The mean radius and mean inverse square radius of the relative motion of two trapped electrons, for l = 1

One particle moves in the 3D continuum with H = −½∇² + V, where V = 1/(4r) + r²/2. Its lowest state with angular momentum l = 1 is ψ, with energy E₀. Enclose the mean radius ⟨r⟩ and the mean inverse square radius ⟨1/r²⟩, using trial functions that are r exp(−κr) times a polynomial of n terms. Bounds are rounded outwards. Widths are taken from the printed bounds; other table entries, intermediate steps and diagnostics use unrounded values.

The bound τ is rounded up, except where it multiplies another number. The table's energies E and the margin after “within” are rounded up too.

Dropping the repulsion leaves an oscillator, so the second l = 1 level is at least β = 9/2.

Take the radial trial function φ = (1 + 10r)g, with g = r exp(−9r/4). Averages over the density g²r² are [rᵏ] = (k + 4)!/(24×(9/2)ᵏ). Hφ = hg, with h = −61/(4r) + 2159/32 − 405r/16 + r²/2 + 5r³. The squared norm is 1 + 200/9 + 4000/27 = 4627/27, while [(1 + 10r)h] = −549/32 − 2721/32 + 25975/36 − 10105/27 + 5600/243 + 448000/2187 = 16550275/34992 ≈ 472.973 and [h²] ≈ 1369.35. So E ≈ 2.7599, which before rounding leaves the variance σ² ≈ 0.37328. By Temple and Eckart, φ's angle to ψ has tan θ ≤ τ = σ/(β − E) = 0.61097/1.7401 ≈ 0.35112.

A small angle alone does not bound an unbounded A. But expanding ⟨ψ|A|φ⟩ about either state shows that their means differ by at most τ(Δ + Δ_ψ), where Δ and Δ_ψ are the standard deviations of A in φ and ψ. For A = r, φ has ⟨A⟩ = 63470/41643 ≈ 1.524 and ⟨A²⟩ ≈ 2.6683, so Δ = 0.5876. The gap limits ψ's spread: Aψ's excited part has the energy ½⟨A′²⟩, so Δ_ψ² ≤ ⟨A′²⟩/(2(β − E)) ≤ 0.5361². So ⟨A⟩ ≤ 1.524 + 0.3511×(0.5876 + 0.5361) ≈ 1.919. From below, A ≥ 0 is enough (Weinhold): ⟨A⟩ ≥ ⟨ψ|A|φ⟩²/1.524 ≥ (1.524 − 0.3511×0.5876)²/(1.524(1 + τ²)) ≈ 1.014.

For A = 1/r², Hardy's inequality for l = 1 gives A ≤ 8T/9. As V ≥ 0, the kinetic energy obeys T ≤ H. The error δ = φ − ψ cos θ has ‖δ‖² ≤ τ²/(1 + τ²) = 0.110 and, by Temple, ⟨δ|H − E₀|δ⟩ = E − E₀ ≤ σ²/(β − E) = 0.215. So ⟨δ|T|δ⟩ ≤ (0.215 + 0.110×2.760) ≈ 0.52. In φ, ⟨A⟩ = 53649/74032 ≈ 0.7247, and since √⟨A⟩ is a norm, cos θ √⟨A⟩ in ψ is within 0.679 of 0.8513. That gives [0.02, 2.63].

Each row takes the round κ with the least τ, in a range set by a numerical estimate of ⟨r⟩, with round coefficients up to n = 2 and Ritz vectors beyond, all evaluated in exact rationals. The times leave out the search:
n | κ | ms | E | σ | τ | ⟨r⟩ in φ | in ψ | ⟨1/r²⟩ in φ | in ψ
1 | 8/5 | 0.3 | 2.94485 | 1.31 | 0.840 | 1.562 | [0.35, 2.63] | 0.8533 | [0.00, 9.48]
2 | 9/4 | 0.7 | 2.75995 | 0.611 | 0.352 | 1.524 | [1.01, 1.92] | 0.7247 | [0.02, 2.63]
3 | 8/3 | 1 | 2.72219 | 0.443 | 0.250 | 1.566 | [1.22, 1.84] | 0.6401 | [0.09, 1.77]
4 | 10/3 | 2 | 2.69462 | 0.222 | 0.123 | 1.544 | [1.39, 1.68] | 0.6353 | [0.30, 1.11]
6 | 10/3 | 3 | 2.68624 | 0.0609 | 0.0336 | 1.535 | [1.500, 1.570] | 0.6331 | [0.530, 0.746]
8 | 10/3 | 4 | 2.68591 | 0.0186 | 0.0103 | 1.535 | [1.524, 1.545] | 0.6330 | [0.600, 0.667]
12 | 7/2 | 9 | 2.68589 | 0.00143 | 0.000787 | 1.5345 | [1.5337, 1.5353] | 0.6330 | [0.6305, 0.6356]

The last intervals are 0.10% and 0.81% of their middles wide. Finite differences (uncertified) give ⟨r⟩ = 1.534 and ⟨1/r²⟩ = 0.6330, and the rest of the spectrum from 4.67, so β keeps 91% of the gap. The worked φ's true tan θ is 0.13, against 0.36. For ⟨r⟩, the true Δ_ψ is 0.489, against the last row's bound of 0.525.